A moment hierarchy for spins 1 on a 25-site fragment of the simple cubic lattice

All 25 sites have spin s = 1. H = Σ J Sᵢ·Sⱼ over 46 bonds:
J = 1 on 1–3, 1–9, 2–5, 2–11, 3–4, 3–6, 3–12, 4–5, 4–7, 4–13, 5–8, 5–14, 6–7, 6–15, 7–8, 7–16, 8–17, 9–10, 9–12, 9–18, 10–11, 10–13, 10–19, 11–14, 11–20, 12–13, 12–15, 12–21, 13–14, 13–16, 13–22, 14–17, 14–23, 15–16, 15–24, 16–17, 17–25, 18–19, 18–21, 19–20, 19–22, 20–23, 21–22, 21–24, 22–23, 23–25
It has 8.5×10¹¹ states and 8 site symmetries. Enclose its ground-state energy E₀.

Bounds are rounded outwards (lower ones down, upper ones up). Gaps and percentages come from the printed bounds.

Luttinger–Tisza. As a matrix, J + diag(μ) ⪰ 0 for μ = 2 on {1,2,24,25}, 4 on {3,4,5,7,9,10,11,15,16,17,19,21,22,23}, 3 on {6,8,18,20}, 5 on {12,14} and 6 on {13}. Then H + ½Σ μSᵢ² is a sum of squares, and E₀ ≥ −½Σ μ s(s+1) = −½(4×2×2 + 14×4×2 + 4×3×2 + 2×5×2 + 6×2) ≥ −92.000. With s² instead, unentangled states have ⟨H⟩ ≥ −46.000.

Or split H into solvable pieces and their symmetry images, and add up the minima. S(A) sums the spins on the sites A:
  S₁₃·S(4,10,12,14,16,22) ≥ −1×(6 + 1) = −7
  S₃·S(1,4,6,12) ≥ −1×(4 + 1) = −5 [8 images]
  S₇·S(4,6,8,16) ≥ −1×(4 + 1) = −5; likewise S₁₉·S(10,18,20,22)
So E₀ ≥ −7 − 8×5 − 2×5 = −57. Luttinger–Tisza's optimum would make S₁₃·S(4,10,12,14,16,22) ≈ −12.0, below its minimum.

Matrix-product states of spin 3 keeping 10, 30, 100 and 300 multiplets (61 s) certify E₀ ≤ −53.049, −54.080, −54.322 and −54.350. From below, minimize ⟨H⟩ over moments that obey ⟨O†O⟩ ≥ 0 for O in a growing span of operators, and two commutator conditions that any ground state meets. Quadratics are Sᵢ·Sⱼ, Sᵢ×Sⱼ and the symmetric traceless tensors SᵢᵃSⱼᵇ (also with i = j). Gaps are relative to the best trial energy, −54.350:
  the identity and the 25 spins, which is Luttinger–Tisza with the best μ (57 moments, <0.1 s): E₀ ≥ −92.000, gap 69%
  + quadratics on the 46 bonds (661 moments, 0.6 s): E₀ ≥ −56.284, gap 3.6%
  + ⟨[H, Sᵢ·Sⱼ×Sₖ]⟩ = 0 on connected sites, where it needs no new moments (661 moments, 0.6 s): no equation qualifies yet, so no gain
  + ⟨[O†, [H, O]]⟩ ≥ 0 on bonds (706 moments, 1 s): no gain at this precision
So −2.2514 ≤ E₀/25 ≤ −2.1740. Entanglement gains at least −46 + 54.35 = 8.35, and the enclosure's width, 1.934, is 23% of that.

The quadratics gain 35.716 in reaching −56.284. That bound falls to −60.851 (13% of the gain lost) without Sᵢ·Sⱼ, falls to −78.323 (62% of the gain lost) without Sᵢ×Sⱼ and falls to −56.288 (under 1% of the gain lost) without the tensors.

Uncertified mean ⟨Sᵢ·Sⱼ⟩ in the last relaxation (trial state in brackets), for 62 of the 300 pairs:
  distance 1: −1.342 (−1.278) on 8 pairs like 1–3, −1.188 (−1.151) on 8 pairs like 3–4, −1.250 (−1.212) on 8 pairs like 3–6, −1.161 (−1.128) on 8 pairs like 3–12, −1.214 (−1.182) on 4 pairs like 4–7, −1.153 (−1.113) on 4 pairs like 4–13, −1.256 (−1.213) on 4 pairs like 6–7
  distance 2: 1.081 (0.894) on 8 pairs like 1–4
  distance 3: −0.910 (−0.805) on 8 pairs like 1–5
  distance 4: 1.075 (0.822) on 2 pairs like 1–2
The pieces' gap of 4.9% arises as the trial state's unrounded correlations give S₁₃·S(4,10,12,14,16,22) ≈ −6.63 against −7, S₃·S(1,4,6,12) ≈ −4.77 against −5 and S₇·S(4,6,8,16) ≈ −4.79 against −5.

With ⟨H⟩ at most the trial energy, quadratics and commutators certify that in any ground state ⟨Sᵢ·Sⱼ⟩, averaged over the 4 pairs like 4–13, is in [−1.316, −0.641], out of [−2, 1]. Likewise 2 ≤ S(S+1) ≤ 79.6, so the total spin is between 1 and 8. As no loop is frustrated, Lieb–Mattis does better, and gives exactly 3.